The low levels of He₄H₂⁹⁺ as a piece of the face-centred cubic lattice

Nuclei 1–6, of charges 2, 1, 2, 2, 1, 2, are fixed at (0,0,1), (1,1,1), (2,1,0), (2,1,2), (3,1,1) and (4,2,1), in units of 2/√2. An electron in ℝ³, at distances r₁, …, r₆ from them, has H = −½Δ − 2/r₁ − 1/r₂ − 2/r₃ − 2/r₄ − 1/r₅ − 2/r₆ in atomic units. Which levels lie below −3.645, and in what order?

Bounds are rounded outwards (lower ones down, upper ones up). Gaps come from the printed bounds.

The point group C₂h makes the sites within {1,6}, {2,5} and {3,4} equivalent. Its 4 symmetry sectors are named here by a function that belongs to each, about the centroid, (s) being the invariant one. The second level of (s) is called 2(s). One s orbital on each of the 6 sites spans 3×(s), 2×(x) and (z), and the 18 p orbitals span 5×(s), 6×(x), 3×(z) and 4×(xz).

The table gives the distances Rᵢⱼ and, from their unrounded values, the potential of the other charges Zⱼ and ⟨H⟩ (rounded up) in each nucleus's own 1s orbital.
site | to 1 | to 2 | to 3 | to 4 | to 5 | to 6 | Σ Zⱼ/Rᵢⱼ | 1s energy
1 | 0 | 2 | 3.46 | 3.46 | 4.47 | 6.32 | 2.19 | −4.19
2 | 2 | 0 | 2 | 2 | 2.83 | 4.47 | 3.80 | −4.13
3 | 3.46 | 2 | 0 | 2.83 | 2 | 3.46 | 2.86 | −4.86

By Birman–Schwinger, the levels below −(2.7)²/2 are as many as the eigenvalues above 2.7 of Σ ZᵢPᵢₙ/n, where Zᵢ is site i's charge and Pᵢₙ projects on its shell n of Sturmians (hydrogen orbitals with exponent 2.7) in the inner product of −½Δ + 3.645. Past shell N, replacing 1/n by 0 can only lower that count, and by 1/(N+1) only raise it. The larger count is finite once 10/(N+1) < 2.7, from N = 3 on. Interval arithmetic gives these numbers of levels in each sector, and of states in all:
N | (s) | (x) | (z) | others | states | time
2 | ≥0 | ≥0 | ≥0 | ≥0 | ≥0 | 10 ms
3 | 0–12 | 0–10 | 0–6 | 0–4 | 0–32 | 40 ms
4 | 1–4 | 0–3 | 0–2 | 0–1 | 1–10 | 50 ms
6 | 1–3 | 1–2 | 1 | 0 | 3–6 | 0.1 s
8 | 2–3 | 1–2 | 1 | 0 | 4–6 | 0.4 s
12 | 3 | 2 | 1 | 0 | 6 | 7.3 s
So exactly 6 states, not counting spin, lie below −3.645.

Moving the exponent from 2.7 until a count changes encloses each level E.
level | N=4 (0.3 s) | N=8 (1.3 s) | N=12 (14 s) | functions | last gap/(−E)
1(s) | [−6.56, −3.87] | [−5.2, −4.9] | [−5.097, −5.010] | 1056 | 2%
2(s) | [−6.52, −2.75] | [−4.65, −3.81] | [−4.38, −4.14] | 1056 | 6%
3(s) | [−4.72, −2.05] | [−3.97, −3.43] | [−3.84, −3.68] | 1056 | 4%
1(x) | [−6.52, −3.22] | [−4.66, −4.04] | [−4.42, −4.23] | 1050 | 4%
2(x) | [−4.55, −2.53] | [−3.99, −3.50] | [−3.91, −3.76] | 1050 | 4%
1(z) | [−6.54, −3.17] | [−5.02, −4.57] | [−4.88, −4.74] | 900 | 3%
Of 11 pairs of levels in different sectors, these columns order 0, 5 and 9. N = 12 proves 1(s) < 1(z) < (1(x), 2(s), overlapping) < (2(x), 3(s), overlapping).

The counts are also what Lehmann's method needs. If (H−λ)(H+3.645) is negative on the span of m independent trial functions of a sector, the top m of its counted levels lie above λ. With Ritz's upper bounds, even-tempered s, p, d and f Gaussians of that symmetry give
1(s) in [−5.060197, −5.060107], 2(s) in [−4.27964, −4.27950] and 3(s) in [−3.78194, −3.78105] (302 functions, 38 s);
1(x) in [−4.33042, −4.33029] and 2(x) in [−3.85732, −3.85694] (278 functions, 31 s).
Taking the better of each pair of bounds, 1(s) < 1(z) < 1(x) < 2(s) < 2(x) < 3(s).

The first excitation, to 1(z), costs between 0.180 and 0.321.

With all lengths times 0.5, N = 12 gives 1(s) in [−8.547, −8.527], 1(z) in [−6.894, −6.850], 1(x) in [−6.921, −6.884], 2(s) in [−6.182, −6.103], 2(x) in [−5.425, −5.412] and 3(s) in [−4.520, −4.499]. These enclosures don't show that any pair changes order.